Branching on symmetry in a 2-RDM bound: 10 electrons in 7 orbitals of nitrous acid with its O1–N bond stretched to 1.55 Å

Nitrous acid (HNO₂, SMILES ON=O, with its heavy atoms numbered from the left), with its O1–N bond stretched from 1.33 to 1.55 Å. It lies in the xy plane. Bond lengths in Å: N–O3 1.19. We keep 10 electrons in 7 localized RHF/def2-SVP orbitals, and freeze the other 14. Filled in the mean field: 1 = sp(O3), 2 = sp(O1), 3 = πz(N–O3), 4 = p(O3), 5 = σ(O1–N). Empty: 6 = πz*(N–O3), 7 = σ*(O1–N).

H = Σ h_pq E_pq + ½ Σ (pq|rs)(E_pq E_rs − δ_qr E_ps), where E_pq = a_p†a_q + b_p†b_q, and a and b annihilate up and down electrons. Our bounds are for this finite model, defined by these rounded integrals, with h_pq = h_qp, (pq|rs) = (qp|rs) = (rs|pq) and all others zero. Repulsion integrals under 8 were replaced by their mean field. All energies are in millihartree.
h11 = −5197, h22 = −4090, h33 = −4684, h44 = −4911, h55 = −4472, h66 = −4228, h77 = −3945, h12 = 1, h14 = 34, h15 = 29, h17 = −15, h24 = −26, h25 = −224, h27 = −184, h36 = 422, h45 = 89, h47 = 175, h57 = 60
(11|11) = 878, (11|22) = 187, (11|33) = 580, (11|44) = 720, (11|55) = 264, (11|66) = 502, (11|77) = 322, (22|22) = 898, (22|33) = 234, (22|44) = 219, (22|55) = 558, (22|66) = 283, (22|77) = 507, (33|33) = 600, (33|44) = 586, (33|55) = 364, (33|66) = 564, (33|77) = 421, (44|44) = 757, (44|55) = 317, (44|66) = 511, (44|77) = 375, (55|55) = 706, (55|66) = 434, (55|77) = 639, (66|66) = 602, (66|77) = 497, (77|77) = 648
(13|13) = 68, (14|14) = 113, (16|16) = 56, (17|17) = 13, (25|25) = 42, (27|27) = 42, (34|34) = 26, (36|36) = 179, (37|37) = 11, (45|45) = 12, (46|46) = 15, (47|47) = 48, (56|56) = 14, (57|57) = 198, (67|67) = 23
(11|17) = −19, (11|27) = 14, (11|36) = −202, (11|47) = −121, (11|57) = −56, (22|14) = −8, (22|17) = 11, (22|24) = −12, (22|25) = 10, (22|27) = −9, (22|36) = 46, (22|45) = 40, (22|47) = 65, (22|57) = 183, (33|27) = 24, (33|36) = −63, (33|45) = −24, (33|47) = −45, (33|57) = −98, (44|17) = −10, (44|27) = 18, (44|36) = −151, (44|45) = −13, (44|47) = −107, (44|57) = −65, (55|14) = −9, (55|15) = −9, (55|17) = 16, (55|24) = 9, (55|25) = 42, (55|27) = 47, (55|36) = 94, (55|45) = 10, (55|47) = 75, (55|57) = 42, (66|24) = 8, (66|27) = 30, (66|36) = 30, (66|45) = −27, (66|47) = −9, (66|57) = −120, (77|15) = −8, (77|17) = 11, (77|25) = 24, (77|27) = 40, (77|36) = 98, (77|47) = 62, (77|57) = −23
(13|16) = −60, (14|17) = −35, (17|36) = 9, (24|25) = 8, (24|27) = 9, (25|27) = 39, (25|57) = 15, (27|36) = 10, (27|57) = −8, (34|46) = −17, (34|67) = 10, (35|37) = −8, (35|56) = 9, (35|67) = −11, (36|45) = −13, (36|47) = 70, (36|57) = −44, (37|56) = −10, (37|67) = 12, (45|57) = 44, (47|57) = 9, (56|67) = −15

We want a narrow window on the energy E of the lowest singlet. Does symmetry help more than further positivity conditions? The variational 2-RDM (two-electron reduced density matrix) lower bound, or bootstrap, is a semidefinite program. Its unknowns are the one- and two-body moments (expectation values), and it minimizes ⟨H⟩ under conditions that the true state meets. The moments that it finds, the minimizer, need not be those of any state. They can be taken real, and averaged over spin rotations and the changes of orbitals' signs that leave H unchanged. We start with the sum rules ⟨N⟩ = 10, ⟨E_pq N⟩ = 10⟨E_pq⟩ and ⟨S²⟩ = 0, and with ⟨O†O⟩ ≥ 0 for every O that removes two electrons (the P condition), adds two (Q) or moves one (G). Our plan from the start is to branch on a symmetry. In the first step we compare that with some cheap conditions, and then we set a target for the gap. At each later step we try further conditions, going on to larger ones, up to a limit, if none gains much. We shortlist them by their results, and from that list keep the cheapest that meets the target, or else the cheapest that gains at least three quarters as much as the best.

For orbital 1, say, α1 = a1†a1, β1 = b1†b1, α1′ = 1 − α1, n1 = E11, m1 = 2 − n1, S1 is its spin, and z1, s1 and d1 project on zero, single and double occupation. A configuration lists the number of electrons in each orbital. The upper bound comes from a trial state, here the lowest singlet eigenvector, at −27363.063. Its main configurations, with their weights rounded down, are 2222200 92.1%, 2202220 3.6%, 2222002 1.9%, 2211211 0.97%, 2212111 0.21%, 2221102 0.16%. Numbers are computed in floating point unless they are called proved. Proved bounds are rounded outwards. Unproved energies and gains can be off by 1 in their last digit, as we round them so that they add up. Working uses the printed numbers, an expectation value given without working uses the unrounded moments, and a 0 may be a small number rounded.

Step 1. P, Q and G give −27365.673, which leaves a gap of 2.610. We show a few of the moments, rounded, in units of 10⁻⁴. We mostly pick ones that differ a lot from the trial state's, or that a test below depends on.
moment | meaning | trial state | minimizer
n6 | electrons in πz*(N–O3) | 924 | 997
m1n6 | holes in sp(O3) times electrons in πz*(N–O3) | 25 | 27
m3n6 | holes in πz(N–O3) times electrons in πz*(N–O3) | 1677 | 1782
m5n6 | holes in σ(O1–N) times electrons in πz*(N–O3) | 66 | 154
n6n7 | electrons in πz*(N–O3) times electrons in σ*(O1–N) | 191 | 277
E63² | a pair from πz(N–O3) to πz*(N–O3) | −3741 | −3834
E73E65 | electrons from πz(N–O3) to σ*(O1–N) and from σ(O1–N) to πz*(N–O3) | 220 | 619
Against the trial state, the minimizer changes the terms of H that move no electrons by +4.68. Among the others, it saves most on moving two electrons from πz(N–O3) and σ(O1–N) to πz*(N–O3) and σ*(O1–N) (−1.87), then a pair from πz(N–O3) to πz*(N–O3) (−1.65), then a pair from σ(O1–N) to σ*(O1–N) (−1.21).

To find the numbered tests, we scan thousands of simple inequalities at the minimizer, and pick a few that it breaks, favouring short ones with a large estimated gain. For contrast, we sometimes add one that it meets.

(1) X = n6 − m1 − m3, the electrons in sp(O3), πz(N–O3) and πz*(N–O3) less 4, takes integer values, so X² ≥ X.
⟨X⟩ = ⟨n6 − m1 − m3⟩ = 997 − 14 − 948 = 35
⟨X²⟩ = ⟨m1 + m3 + n6 + 2 z1 + 2 z3 + 2 d6 + 2 m1m3 − 2 m1n6 − 2 m3n6⟩ = 14 + 948 + 997 + 2(6) + 2(397) + 2(433) + 2(1) − 2(27) − 2(1782) = 15
⟨½X(X − 1)⟩ = ½(15) − ½(35) = −10, which is impossible. The trial state gives 3.8. Mixing in 10/13.8 ≈ 72% of the trial state would repair it, so alone it can close at most that much of the gap.

Erdahl's T1 condition is ⟨O†O + OO†⟩ ≥ 0 for any sum O of products of three annihilators. The three-body terms cancel. T2 is like T1, but for products of a creator followed by two annihilators. T2′ extends T2 by letting each of its two squares add its own single annihilators, on any of the same orbitals, to O. Three sets in braces give the orbitals for each of O's three factors. We can ask that a few orbitals have a positive reduced density matrix, with only the electron numbers and spins that the other orbitals can complete. Its higher moments are new unknowns, shared with any other condition on those orbitals.
A condition's cost is its number of Lagrange multipliers: one for an equation or inequality, and r(r + 1)/2 for each spin block with r rows, which makes 3724 for P, Q and G. Its least eigenvalue is that of its matrix at the current minimizer, in the moments' units, with a row for each distinct product of operators. Its gain is the rise in the bound when we add it and solve again. A density matrix has a row for each allowed state. Higher moments are chosen to make the least eigenvalue as large as possible, even where kept conditions share them.
To search for good orbitals for a type of condition, we estimate the gains of many choices, solve with up to three of the most promising, and list the best. Other candidates may just take the orbitals of a numbered test. In all we solve with 10 conditions, and list 6.
condition | cost | least eigenvalue | gain
(1) alone | 1 | – | 0.053
(1) for every choice of orbitals | 35 | – | 0.053
T2′ on {5,7}†{3,6}{3,6} | 139 | −20 | 0.286
T1 on {6,7}{3,6,7}{3,4,5,7} | 328 | −25 | 0.370
T2 on {3,5,6}†{3,5}{6,7} | 378 | −19 | 0.278
density matrix of {3,5,6,7} | 507 | −2.5 | 1.267

Now consider symmetry. Every term of H changes the number of electrons in {3,6} by an even amount, so an eigenstate can be taken to have a definite parity there, which is that of the number of singly occupied orbitals.
{3,6} is even in the trial state, which requires −s3 + s6 = 0. The minimizer has ⟨−s3 + s6⟩ = −155 + 131 = −24, which shows that it mixes in the other parity.

We can add the density matrix of such a set with both parities, or branch: solve once with only its even states and once with only its odd ones, and take the lower of the two bounds.
orbitals | both parities | even | odd | gain
{3,6} | −27365.660 | −27365.309 | −27196.008 | 0.364
As planned, we branch on {3,6}, which gains less than the best of the conditions above, even though we put a low cap on their cost. The density matrix with both parities already gives 0.013 of that gain. Adding all of T1 instead would gain 1.135 at a cost of 6958. The odd branch is already above the trial state, so only the even one needs more work, and its gap is 2.246. We set a target of 0.2. From now on, a density matrix keeps only the states that can occur in that branch.

Step 2. The unit is now 10⁻⁵.
moment | meaning | trial state | minimizer
d6 | πz*(N–O3) doubly occupied | 3919 | 4227
m5n6 | holes in σ(O1–N) times electrons in πz*(N–O3) | 661 | 1488
n6n7 | electrons in πz*(N–O3) times electrons in σ*(O1–N) | 1912 | 2807
E63² | a pair from πz(N–O3) to πz*(N–O3) | −37412 | −38285
E35E76 | electrons from σ(O1–N) to πz(N–O3) and from πz*(N–O3) to σ*(O1–N) | 2731 | 3777

(2) This tests the amplitude for moving two electrons from σ(O1–N) and πz*(N–O3) to πz(N–O3) and σ*(O1–N) with the T2 operators u = b6†a3a6 and v = b7†a5a6, writing (u,v) for ⟨u†v + vu†⟩.
(u,u) = ⟨α3α6β6′ + α3′α6′β6⟩ = ⟨½ n6 − d6 + ⅔ S3·S6⟩ = ½(9736) − 4227 + ⅔(−961) ≈ 0.3
(v,v) = ⟨α5α6β7′ + α5′α6′β7⟩ = ⟨½ n6 − ¼ m5n6 + ¼ m5n7 − ¼ n6n7 + ⅓ S5·S6 + ⅓ S5·S7 + ⅓ S6·S7⟩ = ½(9736) − ¼(1488) + ¼(9577) − ¼(2807) + ⅓(85) + ⅓(−90) + ⅓(−53) ≈ 6169
(u,v) = ⟨−a3†b7†b6a5⟩ = ⟨−⅓ E35E76 − ⅙ E75E36⟩ = −⅓(3777) − ⅙(−2246) ≈ −885
For O = 11u + v, (O,O) = 121(0.3) + 6169 + 22(−885) ≈ −13265, which is impossible. The trial state gives 1029.

(3) Let T = S1 + S3 + S6, the spin of sp(O3), πz(N–O3) and πz*(N–O3), and X = s3 − s1 − s6. If just 3 is singly occupied, X = 1 and a spin is left over, so T² ≥ ¾. Otherwise X ≤ 0. So T² ≥ ¾X.
⟨T² − ¾X⟩ = ⟨(3/2) s1 + (3/2) s6 + 2 S1·S3 + 2 S1·S6 + 2 S3·S6⟩ = (3/2)(10) + (3/2)(1282) + 2(1) + 2(−1) + 2(−961) = 16, so it holds. The trial state gives 228.

Braces limit O to some orbitals. A triangle inequality says that the probabilities of an occupation pattern on three spin orbitals and of its opposite have a nonnegative sum.
We solve with 16 conditions, and list 9.
condition | cost | least eigenvalue | gain
(2) with any coefficients | 3 | −124 | 0.398
density matrix of {1,3,6} | 33 | −0.10 | 0.001
T1 on {1,2,3} | 37 | 94481 | 0.000
T2 on {6,7}†{6}{3,5} | 46 | −124 | 0.398
T2′ on {1,4} | 81 | −2.8 | 0.015
density matrix of {3,5,6,7} | 161 | −70 | 1.004
T2 on {3,6}†{3,6}{5,7} | 172 | −288 | 0.491
density matrices of {1,2,4}, {3,5,6} and {4,5,7} | 215 | −21 | 0.231
all triangle inequalities | 728 | 0.46 | 0.000
We keep the density matrix of {3,5,6,7}, and the gap falls to 1.242.

Step 3.
moment | meaning | trial state | minimizer
n6 | electrons in πz*(N–O3) | 9238 | 9583
z1 | sp(O3) empty | 62 | 65
z4 | p(O3) empty | 117 | 204
S1·S4 | spin correlation of sp(O3) and p(O3) | 0 | −2
E63² | a pair from πz(N–O3) to πz*(N–O3) | −37412 | −38156

(4) This tests the amplitude for moving an electron from sp(O3) to p(O3) with the T2 operators u = b1†a1a4 and v = b4†a1a4.
(u,u) = ⟨α1β1′α4 + α1′β1α4′⟩ = ⟨½ m1 − z1 + ⅔ S1·S4⟩ = 4
(v,v) = ⟨α1α4β4′ + α1′α4′β4⟩ = ⟨½ m4 − z4 + ⅔ S1·S4⟩ = 672
(u,v) = ⟨−b4†b1 + b4†b1α1′ + b4†b1α4′⟩ = ⟨−½ E41 + ½ m4E41 + ½ E41m1⟩ = 65
For O = 11u − v, (O,O) = 121(4) + 672 − 22(65) = −274, which is impossible. The trial state gives 26.1.

Doublet or quartet limits O to that spin.
We solve with 32 conditions, and list 12. From a long list like this one we also drop some at random, but never the best of all.
condition | cost | least eigenvalue | gain
T2 on {1,4}†{1}{4} | 13 | −2.3 | 0.010
T2 on {1,4} | 39 | −2.3 | 0.010
T2 on {3,6}†{3,6}{5,7} | 172 | 1.3 | 0.000
density matrices of {1,4,5}, {1,4,7} and {4,5,7} | 273 | −1.5 | 0.072
density matrices of {1,2,4}, {1,4,5}, {1,4,7} and {4,5,7} | 364 | −1.5 | 0.074
density matrix of {2,4,5,7} | 507 | −2.2 | 0.195
quartet T2 on {2,3,4,5,6}†{3,5,6,7}{4,5,6,7} | 1275 | −48 | 0.165
T1 on {2,3,4,5,6,7} | 2695 | −90 | 0.112
T2 on {3,4,6}†{3,4,6,7}{3,4,5,6,7} | 3093 | −39 | 0.109
all of T1 | 6958 | −111 | 0.166
T2 on {3,4,5,6,7}†{3,4,5,7}{3,4,6,7} | 7945 | −120 | 0.269
T2′ on {3,4,5,6,7}†{2,3,4,5,7}{2,3,4,5,6,7} | 20428 | −205 | 0.919
The last addition has cut the gain of T2 on {3,6}†{3,6}{5,7} from 0.491 to 0.000. We keep T2′ on {3,4,5,6,7}†{2,3,4,5,7}{2,3,4,5,6,7}, and the gap falls to 0.323.

Step 4.
moment | meaning | trial state | minimizer
z1 | sp(O3) empty | 62 | 69
m1n7 | holes in sp(O3) times electrons in σ*(O1–N) | 25 | 75
S1·S7 | spin correlation of sp(O3) and σ*(O1–N) | −7 | −20
E41 | an electron from sp(O3) to p(O3) | −115 | −196
E71E63 | electrons from sp(O3) to σ*(O1–N) and from πz(N–O3) to πz*(N–O3) | −1697 | −3079
Against the trial state, the minimizer changes the terms of H that move no electrons by +0.64. Among the others, it saves most on moving two electrons from sp(O3) and πz(N–O3) to πz*(N–O3) and σ*(O1–N) (−0.25), then a pair from sp(O3) to πz*(N–O3) (−0.13), then a pair from p(O3) to σ*(O1–N) (−0.12).

(5) This tests the amplitude for moving an electron from sp(O3) to p(O3) with the T2 operators u = b1†a1a4, v = b4†a1a4 and w = b7†a1a7.
(u,u) = ⟨α1β1′α4 + α1′β1α4′⟩ = ⟨½ m1 − z1 + ⅔ S1·S4⟩ = ½(164) − 69 + ⅔(−2) ≈ 11.7
(v,v) = ⟨α1α4β4′ + α1′α4′β4⟩ = ⟨½ m4 − z4 + ⅔ S1·S4⟩ = ½(1634) − 123 + ⅔(−2) ≈ 693
(w,w) = ⟨α1α7β7′ + α1′α7′β7⟩ = ⟨½ n7 − d7 + ⅔ S1·S7⟩ = ½(6646) − 2583 + ⅔(−20) ≈ 727
(u,v) = ⟨−b4†b1 + b4†b1α1′ + b4†b1α4′⟩ = ⟨−½ E41 + ½ m4E41 + ½ E41m1⟩ = −½(−196) + ½(0) + ½(0) = 98
(u,w) = ⟨−a4†b7†b1a7⟩ = ⟨−⅙ E41n7 − ⅓ E71E47⟩ = −⅙(−231) − ⅓(385) ≈ −90
(v,w) = ⟨−a4†b7†b4a7⟩ = ⟨⅔ S4·S7⟩ = ⅔(−879) = −586
For O = 20u − 2v + w, (O,O) = 400(11.7) + 4(693) + 727 − 80(98) + 40(−90) − 4(−586) = −917, which is impossible. The trial state gives 1210.

We solve with 9 conditions, and list 7.
condition | cost | least eigenvalue | gain
T2 on {1,4,7}†{1}{4,7} | 99 | −3.1 | 0.013
density matrix of {1,4,5,7} | 507 | −0.81 | 0.034
all of T1 | 6958 | −36 | 0.024
T2 on {1,4,5,7}†{1,4,5,7}{1,3,4,6,7} | 9346 | −9.9 | 0.029
T2′ on {1,3,4,5,7} | 10455 | −15 | 0.032
T2′ on {2,3,4,5,6,7} | 30201 | −19 | 0.114
T2 on {1,2,3,4,5,6,7}†{3,5,6,7}{1,2,3,4,5,6,7} | 47341 | −27 | 0.165
We keep T2 on {1,2,3,4,5,6,7}†{3,5,6,7}{1,2,3,4,5,6,7}, and the gap falls to 0.158.

That meets the target. Without branching, the same additions and the density matrix of {3,6} with both parities would leave 0.171. For comparison, the even branch would leave 1.350 with all of T1 at a cost of 6958, or 0.065 with all of T2′ at a cost of 74781.

For the conditions that we kept, the Lagrange multipliers write H as a constant plus terms with nonnegative expectation values (a sum-of-squares certificate, too long to print). Rounding them and the trial state, checking in exact arithmetic and rounding the result outwards proves that the odd branch is at least −27196.008, and that −27363.222 ≤ E ≤ −27363.062.
Evaluating the certificate in the trial state shows where the remaining gap is, rounded so as to add up: 0.001 in P, 0.021 in Q, 0.009 in G, 0.002 in the density matrix of {3,5,6,7}, 0.064 in T2′ on {3,4,5,6,7}†{2,3,4,5,7}{2,3,4,5,6,7} and 0.061 in T2 on {1,2,3,4,5,6,7}†{3,5,6,7}{1,2,3,4,5,6,7}. The other condition has under 0.001.